Is there a gap in a qubit chain with the move 010 ↔ 101?

Each site of an infinite chain has the states |0⟩, |1⟩, and H = Σhᵢ, where hᵢ acts on 3 consecutive sites as P₁ + 2P₂, with orthogonal projectors on
P₁: 2|010⟩ − |101⟩
P₂: |110⟩
Bound Δ, the infimum of the positive spectrum over all finite defects and domain walls between zero-energy states.

All bounds are rounded outwards (lower ones down, upper ones up). The percentage after “at least” comes from the printed bounds, and is rounded down.

Up to period 3, the repeating patterns on which no term acts are 0 and 1.

Upper bounds. H maps a finite defect in such patterns only to other shapes and positions of it, and any positive level among these is at least Δ (z is the Bloch phase per step, tried at ±1). A search of hundreds of defects for low levels gave these examples:
- …111 01 000… only hops, in steps of 1. On it 5H = 15 − 2z − 2z⁻¹. At z = 1 this is 11/5.
- …111 000… cannot move. On it H = 2.
- …000 10 111… only hops, in steps of 1. On it 5H = 5 − 2z − 2z⁻¹. At z = 1 this is 1/5.

On 4 sites, h₁+h₂ splits the strings on which it acts into connected classes:
0010 0101 1011: [[4,−2,0], [−2,5,−2], [0,−2,1]]/5, eigenvalues 0, 3/5, 7/5
0100 1010 1101: [[4,−2,0], [−2,5,−2], [0,−2,11]]/5, characteristic polynomial 25x³ − 100x² + 111x − 32, eigenvalues 0.451, 1.22, 2.33
0110 (and 2 more with this spectrum): 2

On 5 sites, h₁+h₂+h₃ has these classes:
00010 00101 01011 10111: [[4,−2,0,0], [−2,5,−2,0], [0,−2,5,−2], [0,0,−2,1]]/5, characteristic polynomial x(x − 1)(25x² − 50x + 17), eigenvalues 0, (5 − 2√2)/5, 1, (5 + 2√2)/5
00100 01010 01101 10110: [[4,−2,0,0], [−2,9,−2,−2], [0,−2,11,0], [0,−2,0,11]]/5, characteristic polynomial (5x − 11)(25x³ − 120x² + 167x − 64), eigenvalues 0.634, 1.54, 11/5, 2.63
00110 (and 6 more with this spectrum): 2
01000 10100 11010 11101: [[4,−2,0,0], [−2,5,−2,0], [0,−2,15,−2], [0,0,−2,11]]/5, characteristic polynomial 25x⁴ − 175x³ + 407x² − 361x + 96, eigenvalues 0.462, 1.25, 2.06, 3.23
01001 10010 10101 11011: [[4,0,−2,0], [0,4,−2,0], [−2,−2,6,−2], [0,0,−2,11]]/5, characteristic polynomial (5x − 4)(25x³ − 105x² + 122x − 32), eigenvalues 0.369, 4/5, 1.46, 2.37

Lower bounds. Let εₘ be the least nonzero level of m consecutive terms with open ends. Terms more than 2 apart commute, so their products are ≥ 0, and ‖h‖ ≤ 2. Squaring the block and adding its translates, as Knabe did, then gives Δ ≥ (mεₘ − 2² × 2)/(m − 2), which no length below makes positive. A semidefinite program also finds a γ for which H² − γH splits into positive m-term pieces and positive distant products, so Δ ≥ γ.
m | largest matrix | εₘ ≥ | in the class of | unknowns in the program | γ | seconds
3 | 4 | 0.3694 | 01001 | 12 | 0.199999 | 0.04
4 | 8 | 0.3200 | 010011 | – | not run | <0.01
5 | 13 | 0.2883 | 0100111 | – | not run | 0.02
6 | 19 | 0.2673 | 01001111 | – | not run | 0.02
7 | 38 | 0.2529 | 010011111 | – | not run | 0.04
8 | 64 | 0.2425 | 0100111111 | – | not run | 0.09
9 | 98 | 0.2350 | 01001111111 | – | not run | 0.1

A short certificate, checked exactly, is M = (1/2){h₁,h₂} + (1/2){h₂,h₃} + {h₁,h₃} + ΣᵢΣ_P aᵢ(P) g(P) Pᵢ ≥ 0, where h = Σg(P) P:
projector | g | a₁, a₂, a₃ | g − Σa
P₁ | 1 | 1/5, 2/5, 1/5 | 1/5
P₂ | 2 | 1/2, 1/2, 4/5 | 1/5
The anticommutators have total weight 1 at each distance up to 2, as in H², and farther terms commute and have products ≥ 0. So the translates of M add up to at most H² − (1/5)H, and Δ ≥ 1/5. On each class of connected states on which a term acts, M is
00010 00101 01011 10111: [[4,−6,2,0], [−6,13,−9,2], [2,−9,10,−3], [0,2,−3,1]]/25, eigenvalues 0 (×2), 1/5, 23/25
00100 01010 01101 10110: [[8,−12,2,2], [−12,50,−21,−31], [2,−21,36,4], [2,−31,4,61]]/25, eigenvalues 0.116, 0.701, 1.65, 3.73
00110 (and 2 more with this spectrum): 8/5
01000 10100 11010 11101: [[4,−6,2,0], [−6,13,−19,2], [2,−19,125,−33], [0,2,−33,36]]/25, eigenvalues 0.0208, 0.498, 1.05, 5.55
01001 10010 10101 11011: [[4,4,−8,2], [4,4,−8,2], [−8,−8,20,−16], [2,2,−16,37]]/25, characteristic polynomial x²(625x² − 1625x + 804), eigenvalues 0 (×2), (65 − √1009)/50, (65 + √1009)/50
01100 (and 3 more with this spectrum): 1

The certificate meets the last defect's level, so Δ = 1/5 exactly. The level ε₉ exceeds Δ by at least 17%.